The hyperfine ground state of a quantum dot with 352 nuclei

A spin 1/2, S₁, has H = Σ A S₁·I (model values, MHz) with 4 × ⁷¹Ga (I = 3/2, A = 40), 24 × ⁷⁵As (I = 3/2, A = 24), 24 × ⁷⁵As (I = 3/2, A = 15), 100 × ⁷¹Ga (I = 3/2, A = 8), 100 × ²⁷Al (I = 5/2, A = 5) and 100 × ⁷¹Ga (I = 3/2, A = 2). Bound the lowest energy E₀.

Bounds are rounded outwards (lower ones down, upper ones up), term by term in the sums for δ and for the coupled state. Errors come from the printed bounds.

E₀ is at least the sum of the minima of H's parts, and for spins a ≤ b a dot product lies between −a(b+1) and ab. Nucleus by nucleus, E₀ ≥ −4×40×(1/2)×(3/2 + 1) − 24×24×(1/2)×(3/2 + 1) − 24×15×(1/2)×(3/2 + 1) − 100×8×(1/2)×(3/2 + 1) − 100×5×(1/2)×(5/2 + 1) − 100×2×(1/2)×(3/2 + 1) = −3495.

Call the groups' total spins S₂ to S₇. A star of bonds has no sign problem, so by Perron–Frobenius the ground state has each at its largest size, K = 4×3/2 = 6 for S₂, 24×3/2 = 36 for S₃, 24×3/2 = 36 for S₄, 100×3/2 = 150 for S₅, 100×5/2 = 250 for S₆ and 100×3/2 = 150 for S₇. Lieb–Mattis gives its total spin, S = |6 + 36 + 36 + 150 + 250 + 150 − 1/2| = 1255/2. The collinear state gives E₀ ≤ −(1/2)×(40×6 + 24×36 + 15×36 + 8×150 + 5×250 + 2×150) = −2197, and group by group E₀ ≥ −40×(1/2)×(6 + 1) − 24×(1/2)×(36 + 1) − 15×(1/2)×(36 + 1) − 8×(1/2)×(150 + 1) − 5×(1/2)×(250 + 1) − 2×(1/2)×(150 + 1) = −2244.

Slice the couplings into nested layers, each with one coupling to a sum of spins S(…):
  16 S₁·S₂ ≥ −16×(1/2)×(6 + 1) = −56
  9 S₁·S(2,3) ≥ −9×(1/2)×(42 + 1) = −193.5
  7 S₁·S(2,3,4) ≥ −7×(1/2)×(78 + 1) = −276.5
  3 S₁·S(2,3,4,5) ≥ −3×(1/2)×(228 + 1) = −343.5
  3 S₁·S(2…6) ≥ −3×(1/2)×(478 + 1) = −718.5
  2 S₁·S(2…7) ≥ −2×(1/2)×(628 + 1) = −629
So E₀ ≥ −2217.

For spin 1/2 and A > 0 the ground state has every group up and the central spin down, mixed with single flip-flops. Its energy is −ΣAK/2 − δ, where the secular equation reads δ = Σ A²K/(2ΣAK + 2δ − A). Here 2ΣAK = 8788 and A²K = 40²×6 = 9600, 24²×36 = 20736, 15²×36 = 8100, 8²×150 = 9600, 5²×250 = 6250, 2²×150 = 600. The right side falls with δ, so upper and lower bounds alternate, starting from half the largest A:
  δ ≤ 20 gives δ ≥ 9600/8788 + 20736/8804 + 8100/8813 + 9600/8820 + 6250/8823 + 600/8826 ≥ 1.092 + 2.355 + 0.919 + 1.088 + 0.708 + 0.067 = 6.229
  δ ≥ 6.229 gives δ ≤ 9600/8760.458 + 20736/8776.458 + 8100/8785.458 + 9600/8792.458 + 6250/8795.458 + 600/8798.458 ≤ 1.096 + 2.363 + 0.922 + 1.092 + 0.711 + 0.069 = 6.253
So E₀ ≥ −(8788/4 + 6.253) = −2203.253, and E₀ ≤ −2203.229.

From above, couple spins of sizes a and b to c (a ⊗ b → c), step by step. In a coupled state Sᵢ acts as gᵢS(X) (projection theorem), with g = 1 at first. Joining X to Y adds the energy G times the product S(X)·S(Y), where G = Σ A gᵢgⱼ over the bonds between them:
  Align S(2…6) to 478: g = 3/239 for spin 6, 18/239 for spin 36, 75/239 for spin 150 and 125/239 for spin 250.
  S₁ with S(2…6), 1/2 ⊗ 478 → 955/2: product (228483.75 − 0.75 − 228962)/2 = −239.5, G = 40×(3/239) + 24×(18/239) + 15×(18/239) + 8×(75/239) + 5×(125/239) = 2047/239, energy < −2051.28; g scales by (0.75 − 239.5)/228483.75 = −1/957 and 958/957.
  S(1…6) with S₇, 955/2 ⊗ 150 → 1255/2: product (394383.75 − 228483.75 − 22650)/2 = 71625, G = 2×(−1/957) = −2/957, energy < −149.68.
So E₀ ≤ −2051.28 − 149.68 < −2200.9, with S = 1255/2.

Diagonalizing 7 states certifies −2203.2511 ≤ E₀ ≤ −2203.2510 MHz. Measured from the upper end, and relative to the 6.251 that it gains below the collinear state, the errors are 20665% for nuclei, 652% for groups, 220% for layers, 0.032% for δ's lower bound on E₀ and 38% for the coupled state. At total Sᶻ = 1255/2, ⟨Sᶻ⟩ ≈ −0.499 for S₁, 6.000 for S₂, 35.999 for S₃, 36.000 for S₄, 150.000 for S₅, 250.000 for S₆ and 150.000 for S₇.